The first gap of a non-separable two-dimensional optical lattice, without searching the zone

An atom in the infinite continuum has H = −(∂x² + 0.75∂y²) + V, of period 2π in each coordinate, with

V = −2.5 C₁ − 1.5 C₂ + 0.8 C₃ + 0.8 C₄ − 0.3 C₅
C₁ = cos x
C₂ = cos y
C₃ = cos 2y
C₄ = cos 2x cos y
C₅ = cos x cos 2y

All quantities are dimensionless, and Eₙ(k) is the nth Bloch level. Bound Δ = min E₂(k) − max E₁(k).

Bounds are rounded outwards (lower ones down, upper ones up). Percentages and bounds on Δ come from the printed numbers.

First compare with separable potentials. For factors in [−1, 1], a product falls short of 1 by at most the sum of their shortfalls, and is at most the mean of their squares. Both bounds are exact at the origin:

−1 + cos 2x + cos y ≤ C₄ ≤ 1/2 + (1/4) cos 4x + (1/4) cos 2y
−1 + cos x + cos 2y ≤ C₅ ≤ 1/2 + (1/4) cos 2x + (1/4) cos 4y
V ≥ V₋ = −0.95 − 2.5 cos x + 0.725 cos 2x − 0.7 cos y + 0.8 cos 2y − 0.075 cos 4y
V ≤ V₊ = 0.7 − 2.8 cos x + 0.2 cos 4x − 1.5 cos y + 0.7 cos 2y

Their bands are sums of one-dimensional bands, whose edges are periodic or antiperiodic levels. Leaving out the constants:

axis | V₋: band 1 starts above | V₋: band 2 starts above | V₊: band 1 ends below
x | −1.233 | 0.174 | −1.678
y | −0.244 | 0.150 | −0.641

So E₁ ≤ 0.7 − 1.678 − 0.641 = −1.619 and, exciting along y, E₂ ≥ −0.95 − 1.233 + 0.15 = −2.033. These bounds overlap, so they don't decide whether there is a gap.

Next put walls at x, y = ±π. Every Bloch state is allowed by free (Neumann) walls, and every state within hard (Dirichlet) walls obeys any Bloch condition. So at all k, E₂ is at least the second free level N₂, and E₁ at most the first hard level D₁. The box's states separate by parity. Term by term V ≥ −(2.5×1 + 1.5×1 + 0.8×1 + 0.8×1 + 0.3×1) = −5.9, and subdividing the cell proves V ≥ v = −3.13.

The factor cosⁿ(x/2) vanishes on the walls, and has ⟨−∂x²⟩ = n²/(8n − 4) and ⟨cos hx⟩ = n!²/[(n − h)!(n + h)!]. The product with n = 3 and 2 has kinetic energy 9/20 + 1/4, and ⟨C₁⟩ = 3/4, ⟨C₂⟩ = 2/3, ⟨C₃⟩ = 1/6, ⟨C₄⟩ = 1/5 and ⟨C₅⟩ = 1/8. So D₁ ≤ −1.919.

N₂ is the least of the second all-even free level and the other parities' lowest ones.

In large bases of sines and cosines, Ritz's method and a Schur complement, with V ≥ −3.13 on the omitted functions, give:

walls | first function | its energy | lowest level | second level
free | 1 | 0 | [−1.959, −1.958] | [−0.258, −0.257]
free | sin(y/2) | 0.9375 | [−1.22073, −1.22072] | –
free | sin(x/2) | 1.5 | [−0.387, −0.386] | –
free | sin(x/2) sin(y/2) | 2.4375 | [0.529, 0.530] | –
hard | cos(x/2) cos(y/2) | −1.5625 | [−1.94149, −1.94148] | –

So N₂ ≥ −1.22073, from the sin(y/2) level, D₁ ≤ −1.94148, and Δ ≥ 0.72075. Conversely, E₂ ≤ −1.22072 at k = (0, 1/2) and E₁ ≥ −1.94149 at (1/2, 1/2), so Δ ≤ 0.72077. Reflected in the walls, a box's states are Bloch states, and here the walls lose nothing within the precision. Smaller bases, with at least one function for each level, fall short of that upper bound on Δ as follows.

kinetic energy up to | free functions | N₂ ≥ | D₁ ≤ | Δ ≥ | relative shortfall | time
1 | 7 | −2.99 | −1.56 | −1.43 | 298% | 8 ms
2.5 | 13 | −2.06 | −1.92 | −0.14 | 119% | 17 ms
5 | 24 | −1.241 | −1.935 | 0.694 | 3.7% | 9 ms
10 | 44 | −1.2212 | −1.9409 | 0.7197 | 0.15% | 9 ms
20 | 82 | −1.22073 | −1.94147 | 0.72074 | 0.0042% | 11 ms

Moving one pair of walls to 0 and 2π gives N₂ ≥ −1.955 and D₁ ≤ −0.381 for x; N₂ ≥ −1.946 and D₁ ≤ −1.217 for y. Each of these fails to separate the bands.